The one-dimensional soft-Coulomb model of [He–Li–H]³⁺

Three electrons on a continuous line repel by w(r) = 1/√(r² + 1), in atomic units. Fixed nuclei of charges 2, 3 and 1 at x = −2.75, −1.25 and 2.75 attract each with v(x) = −2/√((x + 2.75)² + 1) − 3/√((x + 1.25)² + 1) − 1/√((x − 2.75)² + 1). E is the lowest doublet, and E′ the lowest quartet. Nuclear repulsion is not included.

Bounds, including those on v, orbital energies and Onsager's cost, are rounded outwards (lower ones down, upper ones up). Gaps and the percentage recovered come from the printed numbers.

Cutting the line at ±11 with Neumann conditions can only lower E, and v ≥ −0.620 outside. With one, two or three electrons out there, their repulsion dropped and the rest bounded as below, the energy is at least −6.936 − 0.620 = −7.556, −3.851 − 2 × 0.620 = −5.091 or −3 × 0.620 = −1.860. So a lower bound for |x| < 11 holds on the whole line, up to −7.556.

At the nuclei, v(−2.75) = −2 − 3/√3.25 − 1/√31.25 = −3.843, v(−1.25) = −2/√3.25 − 3 − 1/√17 = −4.352 and v(2.75) = −2/√31.25 − 3/√17 − 1 = −2.085. Inside the cuts, orbitals 1 to 7 have energies of at least −3.851, −2.918, −2.181, −1.813, −1.479, −1.154, −0.920. Dropping w gives E ≥ −2 × 3.851 − 2.918 = −10.620.

Onsager: w is positive definite, so the three electrons with countercharges 1, 1.5 and 0.2 at −2.75, −1.25 and 2.75 have energy ≥ 0, self-terms included. In place of their repulsion, v becomes −1/√((x + 2.75)² + 1) − 1.5/√((x + 1.25)² + 1) − 0.8/√((x − 2.75)² + 1), at a cost of ½(3 + 1² + 1.5² + 0.2²)w(0) + 1.5w(1.5) + 0.3w(4) + 0.2w(5.5) ≤ 4.086. The new levels inside the cuts give E ≥ −2 × 1.900 − 1.314 − 4.086 = −9.200, recovering 74% of w's effect (about 1.91).

A preliminary trial state gives E ≤ −8.71. Bazley's inequality w ≥ P[P(w + c)⁻¹P]⁻¹P − c holds for any projection P and shift c > 0. If P keeps the orbital products with energy under the cutoff −8.71 + 3c, all others stay at or above −8.71, and a finite matrix gives the bound. Projected singly, the pairs in the orbitals (1,1,2), even or odd under exchange, would trade means for harmonic means:
pair | number | ⟨w⟩ | 1/⟨1/(w + 0.2)⟩ − 0.2
(1,1) even | 1 | 0.784 | 0.743
(1,2) odd | 1.5 | 0.653 − 0.108 ≈ 0.545 | 0.511
(1,2) even | 0.5 | 0.653 + 0.108 ≈ 0.761 | 0.713
First order is about −10.620 + 0.784 + 1.5 × 0.545 + 0.5 × 0.761 ≈ −8.638. The cutoff −8.11 keeps 17 doublets and gives −8.730. The best trial state's main configurations in the first eight orbitals have these uncertified weights.
orbitals | energy | in that matrix's lowest state | in the best trial state
(1,1,2) | −2 × 3.851 − 2.918 = −10.620 | 0.9427 | 0.9367
(1,1,4) | −2 × 3.851 − 1.813 = −9.515 | 0.0264 | 0.0275
(1,2,3) | −3.851 − 2.918 − 2.181 = −8.950 | 0.0202 | 0.0228
(1,1,5) | −2 × 3.851 − 1.479 = −9.181 | 0.0062 | 0.0070
(1,1,3) | −2 × 3.851 − 2.181 = −9.883 | 0.0031 | 0.0032
(1,2,4) | −3.851 − 2.918 − 1.813 = −8.582 | 0.0008 | 0.0010
(1,1,7) | −2 × 3.851 − 0.920 = −8.622 | 0.0004 | 0.0005
all others | – | 0.0002 | 0.0013

Rayleigh–Ritz with walls at ±11 gives upper bounds, and gaps are relative to w's effect, 1.91.
c | cutoff | Neumann states | lower | upper | gap | time
0.2 | −8.11 | 17 | −8.730 | −8.708 | 1.2% | 0.10 s
0.5 | −7.21 | 41 | −8.7181 | −8.7107 | 0.39% | 0.13 s
1 | −5.71 | 140 | −8.7137 | −8.7115 | 0.12% | 0.19 s
2 | −2.71 | 814 | −8.71227 | −8.71193 | 0.018% | 1.0 s
At the fixed cutoff −5.71, c = 0.05 gives −8.7174, c = 0.5 gives −8.7147, c = 1 gives −8.7137 and c = 1.1 gives only the omitted states' −5.71 − 3 × 1.1 = −9.01. Altogether −8.71227 ≤ E ≤ −8.71193.

The same method encloses the other state.
state | bound without w (inside the cuts) | main orbitals and weight | lower | upper | minus E
lowest quartet | −8.950 | (1,2,3), 71% | −7.646316 | −7.646260 | [1.065614, 1.066010]

Moving the three nuclei gives:
spacings | nuclear repulsion | that plus E | E′ − E
0.5, 3 | 6w(0.5) + 3w(3) + 2w(3.5) = 6.8647 | [−2.86860, −2.86813] | [1.40816, 1.40902]
1, 3.5 | 6w(1) + 3w(3.5) + 2w(4.5) = 5.5007 | [−3.73523, −3.73483] | [1.23702, 1.23774]
1.5, 4 | 6w(1.5) + 3w(4) + 2w(5.5) = 4.413579 | [−4.29870, −4.29835] | [1.065614, 1.066010]
2, 4.5 | 6w(2) + 3w(4.5) + 2w(6.5) = 3.6382 | [−4.58860, −4.58798] | [0.92398, 0.92507]
3, 5.5 | 6w(3) + 3w(5.5) + 2w(8.5) = 2.6677 | [−4.8192, −4.8177] | [0.75573, 0.75767]
The total falls at each step outwards.